The mixture A₃B₂ in a one-dimensional trap, with contact forces

Three bosons A of mass 2 and two bosons B of mass 1 move in ℝ, each with p²/2m + ½mx² (ħ = ω = 1). A pair at distance r has V = −δ(r) for AA, V = 2δ(r) for AB and V = 0 for BB. E is the ground-state energy.

Bounds, including those on the pairs' levels, are rounded outwards (lower ones down, upper ones up). The gap and percentages come from the printed numbers.

The total mass is 6 + 2 = 8. Post's identity makes H − 1/2 a sum of pair terms ½wp² + ½kr² + V, with k = mm′/8 and w = (m + m′)²/(8mm′). For gδ(r) the lowest level is η√(wk), where 2Γ(¾ − η/2)/Γ(¼ − η/2) = −γ and γ = g/(w³k)^¼.
pair | number | k | w | √(wk) | γ | η | level ≥
AA | 3 | 1/2 | 1/2 | 0.5000 | −2.000 | −1.9424 | −0.9712
AB | 6 | 1/4 | 9/16 | 0.3750 | 4.355 | 1.2703 | 0.4763
BB | 1 | 1/8 | 1/2 | 0.2500 | 0 | 0.5000 | 0.1250
So E ≥ 0.5 − 3 × 0.9712 + 6 × 0.4763 + 0.1250 = 0.5692.

The internal kinetic energy of A₃ and B₂ can be reshared, since any normalized mix of pᵢ − P/N, pⱼ − P′/N′ and two species' relative momentum is conjugate to r, with P and P′ their total momenta. A share s from N bosons of total mass M gives like pairs w = 4s/M, and n unlike pairs √w = Σ√(s(N − 1)²/Mn) + √((M + M′)²/8MM′n). A gives 0.962 (was 3/4) to AA and 0.038 (was 1/4) to AB; B gives 0.928 (was 3/4) to AB and 0.072 (was 1/4) to BB (20 ms to optimize).
pair | w, rounded down | √(wk) | γ | η | level ≥
AA | 0.962 × 2/3 ≥ 0.64133 | 0.56627 | −1.659382 | −1.29795 | −0.7350
AB | [√(0.038 × 1/9) + √(0.928 × 1/12) + √(1/9)]² ≥ 0.45751 | 0.3382 | 5.084 | 1.2991 | 0.4393
BB | 0.072 × 2 ≥ 0.14400 | 0.13416 | 0 | 0.50000 | 0.0670
Now E ≥ 0.5 − 3 × 0.7350 + 6 × 0.4393 + 0.0670 = 0.9978.

From above take exp(−½Σar²), with a = 2.2 for AA, 0.049 for AB and 0.19 for BB. A pair has ⟨r²⟩ = (1/2)R and ⟨δ⟩ = 1/√(πR), where R is its resistance in a network of conductances a. Modes within A have stiffness 3 × 2.2 + 2 × 0.049 = 6.698 and within B have stiffness 3 × 0.049 + 2 × 0.19 = 0.527. Energies are rounded up.
pair | R | (1/4)a(1/m + 1/m′) | (1/4)kR | ⟨V⟩ | all such pairs
AA | 2/6.698 ≈ 0.2986 | 0.5500 | 0.0374 | −1.0324 | −1.3350
AB | (2/3)/6.698 + (1/2)/0.527 + 1/0.2940 ≈ 4.450 | 0.0184 | 0.2782 | 0.5350 | 4.9896
BB | 2/0.527 ≈ 3.795 | 0.0950 | 0.1186 | 0 | 0.2136
With the centre of mass, E ≤ 4.3682.

So 0.9978 ≤ E ≤ 4.3682. The gap 3.3704 is 53% of the trial state's Σ|⟨V⟩| = 6.31, and resharing closed 11% of Post's. Gaussians of the unrounded widths overshoot the reshared levels by totals of 0.8309 for AA, 2.3976 for AB and 0.0611 for BB, leaving 0.0808 for the trial state's extra kinetic energy and rounding. Whether E is above the free 2.5 stays open.

Changing only AB gives:
V for AB | A's share to AB | Post | reshared | upper
−2δ(r) | 0.497 | −23.593 | −20.220 | −12.672
δ(r) | 0.023 | 0.201 | 0.699 | 2.603
4δ(r) | 0.051 | 0.809 | 1.193 | 7.211